Testing a local energy with a kink for a linear-plus-quartic potential on the line

(a) A particle on the line has H = −d²/dx² + V with V = x⁴/4 + 9|x| (ħ²/2m = 1). E₀ is its lowest energy. It is claimed that ξ = exp(3|x|/2 − 2x² + |x|³/6) has Hξ/ξ ≥ C = 7/4 for x ≠ 0, and hence that E₀ ≥ C. Check the argument and its conclusion.
(b) As in (a), with V = 2x⁴ + 9|x|, ξ = exp(3|x|/2 − 3x² + 7|x|³/15) and C = 15/4.
(c) As in (a), with V = 9x⁴ + 9|x|, ξ = exp(3|x|/2 − 23x²/6 + |x|³) and C = 27/5.

Bounds are rounded outwards (lower ones down, upper ones up). Gaps and percentages come from the rounded numbers as printed.

(a) The ground state has no node, so work among even states. By symmetry all formulas are written for x > 0.

With W = −ξ′/ξ = −x²/2 + 4x − 3/2 and U = V + W′ − W²,
  W′ = 4 − x and W² = x⁴/4 − 4x³ + 35x²/2 − 12x + 9/4
  U = 4x³ − 35x²/2 + 20x + 7/4
  U − 7/4 = 4x³ − 35x²/2 + 20x = 4x(x − 35/16)² + 55x/64 ≥ 0
so the premise is right. But W jumps from 3/2 to −3/2 at the origin, which adds −3δ(x) to U. The argument proves only H + 3δ(x) ≥ 7/4.

For real W(x), integrating ‖ψ′ + Wψ‖² by parts gives H = A†A + U, with A = d/dx + W and U = V + W′ − W² (W(0) = 0 leaves no boundary term). As A†A ≥ 0, E₀ ≥ inf U, and a number lies under U if the difference can be written with no negative term. With W = ax, U = x⁴/4 − a²x² + 9x + a, and inf U is largest near a = 2.27. For W = 9x/4,
  W′ = 9/4 and W² = 81x²/16
  U = x⁴/4 − 81x²/16 + 9x + 9/4
  U − 9/4 = x⁴/4 − 81x²/16 + 9x = x(x − 3)²(x/4 + 15/64) + (81/64)x(x − 7/3)² ≥ 0
so E₀ ≥ 9/4 = 2.25. That exceeds C, so the conclusion happens to be true.

Upper bound. The mean energy of any trial state is at least E₀. The state ψ = e^(−a²x²/2) has ⟨xⁿ⁺²⟩/⟨xⁿ⟩ = (n + 1)/(2a²) and ⟨x⟩ = 1/(√π·a), and kinetic energy a²/2. So ⟨H⟩ = a²/2 + 3/(16a⁴) + 9/(√π·a), which has a minimum near a = 1.73, and a = 5/3 gives E₀ ≤ 25/18 + 243/10000 + 27/(5√π) < 4.46.

So 2.25 ≤ E₀ ≤ 4.46, a gap of 50% of the zero-point energy. Numerically (uncertified) E₀ ≈ 4.432. On the same scale the lower bound misses it by 49%, and the upper by 0.63%. C = 1.75 lies below the numerical E₀ by 61% of that scale.

(b) With W = −ξ′/ξ = −7x²/5 + 6x − 3/2 and U = V + W′ − W²,
  W′ = 6 − 14x/5 and W² = 49x⁴/25 − 84x³/5 + 201x²/5 − 18x + 9/4
  U = x⁴/25 + 84x³/5 − 201x²/5 + 121x/5 + 15/4
  U − 15/4 = x⁴/25 + 84x³/5 − 201x²/5 + 121x/5 = (40401/2420)x(x − 242/201)² + x⁴/25 + 51x³/484 ≥ 0
so the premise is right. But W jumps from 3/2 to −3/2 at the origin, which adds −3δ(x) to U. The argument proves only H + 3δ(x) ≥ 15/4.

With W = bx² + ax, U = (2 − b²)x⁴ − 2abx³ − a²x² + (2b + 9)x + a, and inf U is largest near a = 4.12 and b = −1.41. For W = 4x − 4x²/3,
  W′ = 4 − 8x/3 and W² = 16x⁴/9 − 32x³/3 + 16x²
  U = 2x⁴/9 + 32x³/3 − 16x² + 19x/3 + 4
  U − 4 = 2x⁴/9 + 32x³/3 − 16x² + 19x/3 = (192/19)x(x − 19/24)² + 2x⁴/9 + 32x³/57 ≥ 0
so E₀ ≥ 4. That exceeds C, so the conclusion happens to be true.

Upper bound. The state ψ = e^(−a²x²/2) has ⟨xⁿ⁺²⟩/⟨xⁿ⟩ = (n + 1)/(2a²) and ⟨x⟩ = 1/(√π·a), and kinetic energy a²/2. So ⟨H⟩ = a²/2 + 3/(2a⁴) + 9/(√π·a), which has a minimum near a = 1.82, and a = 9/5 gives E₀ ≤ 81/50 + 625/4374 + 5/√π < 4.584.

So 4.000 ≤ E₀ ≤ 4.584, a gap of 13% of the zero-point energy. Numerically (uncertified) E₀ ≈ 4.5740. On the same scale the lower bound misses it by 13%, and the upper by 0.22%. C = 3.75 lies below the numerical E₀ by 18% of that scale.

(c) With W = −ξ′/ξ = −3x² + 23x/3 − 3/2 and U = V + W′ − W²,
  W′ = 23/3 − 6x and W² = 9x⁴ − 46x³ + 610x²/9 − 23x + 9/4
  U = 46x³ − 610x²/9 + 26x + 65/12
  U − 27/5 = 46x³ − 610x²/9 + 26x + 1/60 = 46x(x − 3/4)² + 11x²/9 + x/8 + 1/60 ≥ 0
so the premise is right. But W jumps from 3/2 to −3/2 at the origin, which adds −3δ(x) to U. The argument proves only H + 3δ(x) ≥ 27/5.

The state ψ = e^(−a²x²/2) has ⟨xⁿ⁺²⟩/⟨xⁿ⟩ = (n + 1)/(2a²) and ⟨x⟩ = 1/(√π·a), and kinetic energy a²/2. So ⟨H⟩ = a²/2 + 27/(4a⁴) + 9/(√π·a), which has a minimum near a = 2.03, and a = 2 gives E₀ ≤ 2 + 27/64 + 9/(2√π) = 155/64 + 9/(2√π) < 4.961. That is less than C, so the conclusion is false.

A valid lower bound. With W = bx² + ax, U = (9 − b²)x⁴ − 2abx³ − a²x² + (2b + 9)x + a, and inf U is largest near a = 4.52 and b = −1.61. For W = 9x/2 − 3x²/2,
  W′ = 9/2 − 3x and W² = 9x⁴/4 − 27x³/2 + 81x²/4
  U = 27x⁴/4 + 27x³/2 − 81x²/4 + 6x + 9/2
  U − 9/2 = 27x⁴/4 + 27x³/2 − 81x²/4 + 6x = (27/4)x²(x − 1/2)² + (81/4)x(x − 13/24)² + 15x/256 ≥ 0
so E₀ ≥ 9/2 = 4.5.

So 4.500 ≤ E₀ ≤ 4.961, a gap of 9.3% of the zero-point energy. Numerically (uncertified) E₀ ≈ 4.9563. On the same scale the lower bound misses it by 9.2%, and the upper by 0.095%. C = 5.4 lies above the numerical E₀ by 9.0% of that scale.